Ising model on the edge-decorated honeycomb lattice, with J₁, J₂ and J₄

The infinite edge-decorated honeycomb lattice has sites (2,0), (0,2) of type A and (3,0), (1,1), (0,3) of type B, repeated with periods (2,2) and (−2,4), with metric R² = x² + xy + y². Each site has a spin σ = ±1, and H = Σ J σᵢσⱼ, counting each pair once, with couplings labelled by symmetry class.

class | R² | example | pairs per site
1 | 1 | (2,0) to (1,1), A–B | 6/5
2 | 3 | (3,0) to (1,1), B–B | 6/5
4 | 7 | (0,2) to (3,0), A–B | 12/5

Bound the ground-state energy per site, E₀, for (J₁, J₂, J₄) = (−3, −1, 1), (2, −1, −1), (8, 8, −3) and (6, 5, 1).

With spatial averages C = ⟨σᵢσⱼ⟩, the energy per site is E = (6/5)J₁C₁ + (6/5)J₂C₂ + (12/5)J₄C₄. An inequality that holds in every state of a small cluster can be averaged over all the cluster's symmetry images. That makes it a linear constraint on these moments in any configuration, periodic or not. Below, a, b, c, … are the values on a cluster's sites, in order, and brackets give the classes of their pairs. Each step adds a constraint that the last optimum violates, and minimizes E again. The steps were picked from a wider search, with the final certificate known.

For (−3, −1, 1), E = −(18/5)C₁ − (6/5)C₂ + (12/5)C₄. Term by term, E ≥ −36/5 at the moments (C₁, C₂, C₄) = (1, 1, −1).
On the triangle a (3,0), b (1,1), c (0,2) [bc in class 1; ab in 2; ac in 4], ⟨(a−b+c)²⟩ = 3 − 2C₁ − 2C₂ + 2C₄ ≥ 1, as the sum is odd, so L₁ = 1 − C₁ − C₂ + C₄ ≥ 0. It was −2 at the last optimum; now linear programming gives E ≥ −24/5 at (1, −1, −1).
On the triangle a (2,0), b (3,0), c (1,1) [ab, ac in 1; bc in 2], (b+c−a)² ≥ 1 gives L₂ = 1 − 2C₁ + C₂ ≥ 0. It was −2; now E ≥ −16/5 at (1/3, −1/3, −1).
On (2,−1), (3,0), (0,2) [ab in 2; ac, bc in 4], (a+b+c)² ≥ 1 gives L₃ = 1 + C₂ + 2C₄ ≥ 0. It was −4/3; now E ≥ −3 at (1/2, 0, −1/2).
The certificate is E + 3 = (21/10)L₁ + (3/4)L₂ + (3/20)L₃, in which no term is negative. From above, a search of periodic cells suggests σ = +1 only at (0,−2), (1,−2), (1,1), (4,1), (−1,2), (0,2), (0,3), (3,3), with periods (4,4), (−4,8) (20-site cell). Per cell 6 of 24, 12 of 24 and 36 of 48 pairs are antiparallel, which matches the optimum, so E₀ = −3.
Relative to the ordering energy (a uniformly random configuration’s energy minus this one’s), 3, the gap went 140%, 60%, 6.7%, 0, and dropping one constraint reopens it to 140% (L₁), 33% (L₂) or 6.7% (L₃). For general couplings the multipliers are (6J₄ − 3J₁ − 6J₂)/10 on L₁, (6J₂ − 9J₁ − 6J₄)/20 on L₂ and (3J₁ + 6J₂ + 18J₄)/20 on L₃. Varying J₂ alone, the proof holds for −3/2 ≤ J₂ ≤ 5/2. Below −3/2 the structure is beaten by σ = +1 everywhere, with moments (1, 1, 1).

For (2, −1, −1), E = (12/5)C₁ − (6/5)C₂ − (12/5)C₄. With L₁ to L₃, E ≥ −6 at (−1, 1, 1).
On the sites of L₁, (b+c−a)² ≥ 1 gives L₄ = 1 + C₁ − C₂ − C₄ ≥ 0. It was −2; now E ≥ −18/5 at (−1, −1, 1).
On the sites of L₃, (a+b−c)² ≥ 1 gives L₅ = 1 + C₂ − 2C₄ ≥ 0. It was −2; now E ≥ −14/5 at (−1, −1/3, 1/3).
On the sites of L₂, (a+b+c)² ≥ 1 gives L₆ = 1 + 2C₁ + C₂ ≥ 0. It was −4/3; now E ≥ −12/5 at (−1/2, 0, 1/2).
The certificate is E + 12/5 = (9/5)L₄ + (3/10)L₅ + (3/10)L₆. Take σ = +1 only at (0,−2), (2,−1), (3,0), (−2,1), (7,1), (0,2), (1,4), (1,7), with periods (4,4), (−4,8) (20-site cell). Per cell 18 of 24, 12 of 24 and 12 of 48 pairs are antiparallel, which matches the optimum, so E₀ = −12/5.
Relative to the ordering energy, 12/5, the gap went 150%, 50%, 17%, 0, and dropping one constraint reopens it to 150% (L₄), 17% (L₅) or 17% (L₆). The simpler choice of σ = +1 on type A and σ = −1 on type B has moments (−1, 1, −1), so the certificate's nonzero term is L₅ = 4, and it lies (3/10)·4 = 6/5 above the lower bound.

For (8, 8, −3), E = (48/5)C₁ + (48/5)C₂ − (36/5)C₄. With L₁ to L₆, E ≥ −48/5 at (0, −1, 0).
On (2,−1), (3,0), (1,1) [all pairs in class 2], (a+b+c)² ≥ 1 gives L₇ = 1 + 3C₂ ≥ 0. It was −2; now E ≥ −44/5 at (−1/3, −1/3, 1/3).
The certificate is E + 44/5 = (18/5)L₅ + (24/5)L₆ + (2/5)L₇. Take σ = −1 only at (2,0), (3,0), (0,2), (1,4), (1,7), with periods (2,2), (6,−6) (10-site cell). Per cell 8 of 12, 8 of 12 and 8 of 24 pairs are antiparallel, which matches the optimum, so E₀ = −44/5.
Relative to the ordering energy, 44/5, the gap went 9.1%, 0, and dropping one constraint reopens it to 55% (L₅), 73% (L₆) or 9.1% (L₇). As C₄ = 1/3 − (1/2)L₅ + (1/6)L₇, any configuration within ε of E₀ has 1/3 − (5/36)ε ≤ C₄ ≤ 1/3 + (5/12)ε.

For (6, 5, 1), E = (36/5)C₁ + 6C₂ + (12/5)C₄. With L₁ to L₇, E ≥ −26/5 at (−1/3, −1/3, −1/3).
The certificate is E + 26/5 = (6/5)L₃ + (18/5)L₆ + (2/5)L₇. Take σ = +1 only where x ≡ 1 mod 2 (5-site cell). Per cell 4 of 6, 4 of 6 and 8 of 12 pairs are antiparallel, which matches the optimum, so E₀ = −26/5.
Relative to the ordering energy, 26/5, dropping one constraint reopens the gap to 31% (L₃), 92% (L₆) or 15% (L₇). For general couplings the multipliers are 6J₄/5 on L₃, 3J₁/5 on L₆ and (2J₂ − J₁ − 2J₄)/5 on L₇. Varying J₄ alone, the proof holds for 0 ≤ J₄ ≤ 2. Below 0 the structure is beaten by σ = −1 only at (2,0), (3,0), (0,2), (1,4), (1,7), with periods (2,2), (6,−6) (10-site cell), with moments (−1/3, −1/3, 1/3). Above 2 it is beaten by σ = +1 on type A and σ = −1 on type B, with moments (−1, 1, −1).

The searches whose results were kept took 0.5 s.